Sum-rule bounds on the Van Vleck susceptibility of cis-HSNO

HSNO is a chain H–S–N–O with dihedral angle τ (0° is cis), with z pointing from S to N and H in the yz plane on the +y side. It has S–H = 1.36 Å, S–N = 1.89 Å, O–N = 1.17 Å, ∠HSN = 96°, ∠ONS = 116° and τ = 0°. Ĥ is the Coulomb Hamiltonian of 8 electrons (24 more are frozen) in 8 orbitals: 2a″² 12a′² 3a″² 13a′² of Hartree–Fock (RHF) in aug-cc-pVDZ, and the 4 virtual combinations spanning their coupled response to a magnetic field along y. Its rounded integrals define a finite-basis problem, not the continuum one. Energies are in Eh, with totals counted from E(RHF) = −527.341 Eh. The Fock levels are 2a″ −0.655 (56% on O), 12a′ −0.538 (65% on S), 3a″ −0.404 (94% on S), 13a′ −0.399, v₁ 0.082 (58% on N), v₂ 0.153, v₃ 0.404 and v₄ 0.770. Percentages are uncertified weights of orbitals on atoms and, below, of vectors in excitations i → a of the RHF determinant (only the largest are listed).

ψ is the lowest of 900 ¹A′ states (in Cs). An excited state n, at ω above it, has strength s = |⟨n|L_y|ψ⟩|², with the electrons' angular momentum taken about the centre of nuclear charge. Bound ξ_yy = ½Σs/ω in atomic units, from the sums m_k = Σsωᵏ, which are expectation values in ψ, and a sharp floor under ω. Bounds are rounded outwards. Widths are taken from the printed bounds; other table entries, intermediate steps and diagnostics use unrounded values.

L_y takes ψ into 864 excited ¹A″ states, as 40% 2a″ → v₄, 17% 3a″ → v₂ and 17% 13a′ → v₁. The lowest (96% 13a′ → v₁) has ω ≥ Δ = 0.138. Both ψ and Δ come from an untimed diagonalization, and are then verified. The sums are m₀ = 14.7823, m₁ = 10.4696, m₂ = 9.74504 and m₃ = 10.0550. Putting every ω at Δ gives Unsöld's ξ_yy ≤ ½m₀/Δ = 7.3911/0.138 ≈ 53.6. The mean is a₁ = m₁/m₀ = 0.70825, so by convexity ξ_yy ≥ 7.3911/0.70825 ≈ 10.4. With the variance b₁² = m₂/m₀ − a₁² ≈ 0.15762, the worst case is a 2×2 matrix with elements a₁, b₁ and a* that has one level at Δ. That needs a* = 0.138 + 0.15762/(0.70825 − 0.138) ≈ 0.4144, so ξ_yy ≤ 7.3911/(0.70825 − 0.15762/0.4144) ≈ 22.6. From m₃ the true element is a₂ ≈ 0.6450, and 7.3911/(0.70825 − 0.15762/0.6450) ≈ 15.9 is a lower bound again. In general the sums through m_2k fix k Lanczos steps, and ξ_yy = ½m₀/(a₁ − b₁²/(a₂ − b₂²/…)). As the derivatives of 1/ω alternate in sign, this is too low when cut off after a_k (Gauss), and too high when closed by the a* that puts a pole at Δ (Radau):
k | a_k | b_k | a* | ξ_yy ≥ | ≤ | width/middle
1 | 0.7083 | 0.3970 | 0.4144 | 10.4 | 22.6 | 74%
2 | 0.6450 | 0.3086 | 0.5509 | 15.9 | 19.8 | 22%
3 | 0.9258 | 0.4733 | 0.7355 | 17.7 | 19.1 | 7.6%
4 | 1.302 | 0.5846 | 0.7408 | 18.27 | 18.79 | 2.8%
5 | 1.406 | 0.8063 | 1.115 | 18.46 | 18.70 | 1.3%
6 | 1.468 | 0.7942 | 1.927 | 18.602 | 18.688 | 0.46%
7 | 2.380 | 0.9221 | 2.015 | 18.664 | 18.686 | 0.12%
8 | 2.725 | 0.9628 | 1.444 | 18.6784 | 18.6844 | 0.032%
9 | 2.478 | 1.117 | 1.344 | 18.6813 | 18.6838 | 0.013%

The 9 steps take 9 ms. At k = 2, Gauss puts the rounded strengths 6.80 at 0.278 and 7.98 at 1.075, and Radau 3.51 at 0.138, 5.59 at 0.611 and 5.69 at 1.155. The uncertified spectrum's main lines are 2.41 at 0.138 (96% 13a′ → v₁), 2.42 at 0.274 (91% 3a″ → v₂) and 4.32 at 1.087 (66% 2a″ → v₄). Radau's pole at Δ gives 64% of its bound, and the real level 47% of ξ_yy. The upper side has 28% of the unrounded slack.

For comparison, coupled Hartree–Fock with all electrons and all of aug-cc-pVDZ gives ξ_yy = 37.3 (uncertified).

Changing O–N from 1.17 Å, with new orbitals:
O–N | Δ | m₀ | a₁ | b₁ | ξ_yy at k = 1 | at k = 9
1.40 Å | 0.124 | 13.09 | 0.6331 | 0.341 | [10.3, 21.6] | [18.3890, 18.3936]
1.60 Å | 0.106 | 16.57 | 0.6368 | 0.315 | [13.0, 27.9] | [22.419, 22.439]

So ξ_yy is lower at 1.40 Å than at any other value shown.